The band edge of a layered potential

(a) A particle on the line has H = −d²/dx² + V (ħ²/2m = 1). V is periodic, and each period has layers of widths w = (1/4, 1/4, 1/4) and heights h = (0, 10, 1). Enclose the bottom E₀ of the spectrum.
(b) As in (a), with h = (0, 10, 3).

Bounds are rounded outwards (lower ones down, upper ones up), the free gap is rounded down, and the rank-one test's sum is rounded up. Percentages come from the rounded numbers as printed.

(a) The bottom belongs to a periodic function, and H ≥ V + W′ − W² for any W. The mean of V is μ = (5/2 + 1/4)/(3/4) = 11/3, an upper bound. With W′ = μ − V, W passes the interfaces at 0, 11/12, −2/3, 0 plus a constant, so centring it gives E₀ ≥ 11/3 − (19/24)² = 1751/576 > 3.039.

On one period −d²/dx² ≥ Δ(1 − |1⟩⟨1|), with Δ ≤ 4π²/(Σw)², the free gap, and |1⟩ the normalized constant. By Cauchy–Schwarz, H ≥ E if E < Δ and Σw/(h + Δ − E) ≤ Σw/Δ. Here 64π²/9 > 69 = Δ, and E = 27/8 passes the rank-one test: 2/525 + 2/605 + 2/533 ≤ 0.0108677 ≤ 1/92. So E₀ ≥ 27/8 = 3.375.

For an upper bound let g be periodic with mean zero and g″ = V − μ, so that ∫Vg = −∫g′². At depth t in each layer, the first-order correction is
  g = 19/288 + t/12 − 11t²/6: ∫g′² = 91/1728, ∫g² = 313/552960
  g = −1/36 − 5t/6 + 19t²/6: ∫g′² = 91/1728, ∫g² = 211/184320
  g = −11/288 + 3t/4 − 4t²/3: ∫g′² = 91/1728, ∫g² = 79/184320
In all ∫g′² = 91/576, ∫g² = 1183/552960 and ∫(V − μ)g² = 209/51840. So 1 + g gives E₀ ≤ 11/3 + (−91/576 + 209/51840)/(3/4 + 1183/552960) < 3.462.

So 3.375 ≤ E₀ ≤ 3.462, a gap of 42% of the depth below V's mean (0.205). Numerically (uncertified) E₀ ≈ 3.4618. On the same scale the lower bounds 3.039 and 3.375 miss it by 206% and 42%, and the upper bounds 3.667 and 3.462 by 100% and 0.098%.

(b) The mean of V is μ = (5/2 + 3/4)/(3/4) = 13/3, an upper bound. With W′ = μ − V, W passes the interfaces at 0, 13/12, −1/3, 0 plus a constant, so centring it gives E₀ ≥ 13/3 − (17/24)² = 2207/576 > 3.83159.

Here 64π²/9 > 69 = Δ, and E = 49/12 passes the rank-one test: 3/779 + 3/899 + 3/815 ≤ 0.01086912 ≤ 1/92. So E₀ ≥ 49/12 > 4.08333.

At depth t in each layer, the first-order correction is
  g = 17/288 + t/4 − 13t²/6: ∫g′² = 79/1728, ∫g² = 119/184320
  g = −1/72 − 5t/6 + 17t²/6: ∫g′² = 79/1728, ∫g² = 517/552960
  g = −13/288 + 7t/12 − 2t²/3: ∫g′² = 79/1728, ∫g² = 17/61440
In all ∫g′² = 79/576, ∫g² = 1027/552960 and ∫(V − μ)g² = 221/103680. So 1 + g gives E₀ ≤ 13/3 + (−79/576 + 221/103680)/(3/4 + 1027/552960) < 4.15375.

So 4.08333 ≤ E₀ ≤ 4.15375, a gap of 39% of the depth below V's mean (0.180). Numerically (uncertified) E₀ ≈ 4.153605. On the same scale the lower bounds 3.83159 and 4.08333 miss it by 179% and 39%, and the upper bounds 4.33334 and 4.15375 by 100% and 0.081%.